Gap of a valence-bond solid of spins 3 and 2

An infinite chain repeats the sites A, B, C, of spins 3, 2, 3. H = Σhᵢ has P(4) + (1/2)P(5) on AB, P(4) + (1/2)P(5) on BC and P(3) + (1/2)P(4) + (1/3)P(5) + (1/4)P(6) on CA, where P(J) projects two neighbours on total spin J. Bound the bulk gap Δ.

All bounds are rounded outwards (lower ones down, upper ones up). The percentage width comes from the printed bounds, as does the percentage after “at least”, which is rounded down.

The ground state Ω has n = 2, 2, 4 spin-½ singlets on AB, BC, CA, which caps J at 3, 3, 2, and is unique by the AKLT argument. With x = Sᵢ·Sᵢ₊₁:
AB, BC: J = 1, 2, 3, 4, 5 has x = −8, −6, −3, 1, 6, so h = −(x + 8)(x + 6)(x + 3)(11x − 71)/15120
CA: J = 0, 1, 2, 3, 4, 5, 6 has x = −12, −11, −9, −6, −2, 3, 9, so h = −(x + 12)(x + 11)(x + 9)(313x³ − 3319x² + 3504x + 8532)/17962560

Upper bounds. The single mode ΣuᵢSᵢᶻΩ is orthogonal to Ω. Sᵢᶻ raises a bond's total spin J by at most 1, so the bond costs K|uᵢ − uᵢ₊₁|², with K the product of the top J's probability, the mean squared matrix element and the first penalty. Correlations are ⟨SᵢᶻSⱼᶻ⟩ = (Sᵢ+1)(Sⱼ+1)/3 times −n/(n+2) for each bond between.
bond | J: probability | squared element | K | −n/(n+2)
AB | 1: 9/25, 2: 2/5, 3: 6/25 | 3 → 4: 25/28 | 3/14 | −1/2
BC | 1: 9/25, 2: 2/5, 3: 6/25 | 3 → 4: 25/28 | 3/14 | −1/2
CA | 0: 5/21, 1: 10/21, 2: 2/7 | 2 → 3: 2 | 4/7 | −2/3
For uᵢ = (−1)ⁱ a cell has energy 4 and squared norm 216/5, so Δ ≤ 5/54. Multiplying uᵢ by 1, 2, 1 on A, B, C changes these to 43/7 and 344/5, so Δ ≤ 5/56. Optimizing a plane wave that alters Ω's matrix-product tensors on 1, 2 sites (28, 150 parameters, 0.06 s) gives Δ ≤ 5/56, 0.0608 at a phase per cell of π. On 1 site, waves with Sᶻ = 0, 1, 2 give 5/56, 5/56, 0.264.

On three sites the penalized spins of the two bonds overlap by 6j symbols. The lowest sectors of h₁ + h₂ with several states in which both bonds can be penalized:
sites | total spin | bond spins | overlaps | least nonzero level
ABC | 3 | 4,5 × 4,5 | [[1/2,1/7], [1/7,1/42]] | 11/28
ABC | 4 | 4,5 × 4,5 | [[9/14,√39/21], [√39/21,1/14]] | (1176E² − 966E + 143)(1176E² − 2562E + 983) = 0, E = 0.1937
ABC | 5 | 4,5 × 4,5 | [[17/28,1/2], [1/2,1/6]] | (336E² − 272E + 13)(336E² − 736E + 273) = 0, E = (34 − √883)/84
ABC | 6 | 4,5 × 4,5 | [[1/4,√2/2], [√2/2,1/3]] | (12E − 13)(12E² − 23E + 7) = 0, E = (23 − √193)/24
BCA | 3 | 4,5 × 3,4,5 | [[√77/14,1/2,1/7], [√77/21,1/7,1/42]] | 0.06454
BCA | 4 | 4,5 × 3,4,5,6 | [[√1155/210,69√55/770,4√105/105,√(13/2310)], [√5005/105,3√2145/385,√455/210,1/√6930]] | 0.2492
BCA | 5 | 4,5 × 3,4,5,6 | [[−√455/35,√(52/385),11√70/140,3√330/220], [√455/30,√5005/110,√70/30,1/√330]] | 0.2581
BCA | 6 | 4,5 × 4,5,6 | [[−√154/22,√6/4,3√66/44], [√77/11,√3/3,1/√33]] | 3168E³ − 8184E² + 6085E − 1137 = 0, E = 0.2824
CAB has the same least levels as BCA.
Over all sectors, listed or not, the nonzero levels are at least 0.051 on ABC; 0.0645 on BCA and CAB. As H² ≥ Σ(hᵢ + hᵢ₊₁)² − Σhᵢ², and h² is at most its largest weight times h, H² ≥ γH holds with γ, set by AB, equal to 0.0645 + 0.051 − 1, which is not positive.

Lower bounds. Let εₘ be the least nonzero level of m consecutive terms with open ends. Terms more than 1 apart commute, so their products are ≥ 0, and ‖h‖ ≤ 1. Squaring the block and adding its translates, as Knabe did, then gives Δ ≥ (mεₘ − 1)/(m − 1), which no length below makes positive. More flexibly, a semidefinite program makes Σᵢⱼhᵢhⱼ/(m − |i − j|) − γΣhᵢ/m + Y⊗1 − 1⊗Y ≥ 0 on the block, where Y acts on the excited states of m − 1 terms, within each total spin. Over all translates Y cancels and only distant products are missing, so H² ≥ γH and Δ ≥ γ.
m | largest matrix | εₘ ≥ | its total spin and sites | unknowns in Y | γ | seconds
2 | 5 | 0.0510 | 5, ABC | 8 | fails (≈ −0.68) | 0.05
3 | 27 | 0.0544 | 2, ABCA | 179 | fails (≈ −0.081) | 0.4
4 | 150 | 0.0577 | 4, ABCAB | 4742 | 0.0322 | 30

What mattered at m = 4. Each version of that inequality is limited by a worst block state (uncertified), whose products at distance 0, 1, … add up to about the best γ, in units of its energy. With Y = 0 it has 15, 35, 35, 15% of its energy on successive terms (averaged over degenerate states), whereas Y forces equal shares, on average over where the block starts.
version | % of its energy in the leading parts of h | products by distance | γ
Y = 0 | CA(3): 26, AB(4): 25, BC(4): 25, CA(4): 11, the rest: 13 | 0.881, −1.180, 0.145, 0.006 | none
no products beyond distance 1 | AB(4): 24, BC(4): 24, CA(3): 23, CA(4): 12, the rest: 17 | 0.858, −1.112 | none
full | CA(3): 27, AB(4): 25, BC(4): 25, CA(4): 9, the rest: 14 | 0.8858, −1.0111, 0.1488, 0.0086 | 0.0322

So 0.0322 ≤ Δ ≤ 0.0608, a width of 47% of the upper bound. The bound from the best explicit u above is too high by at least 46%.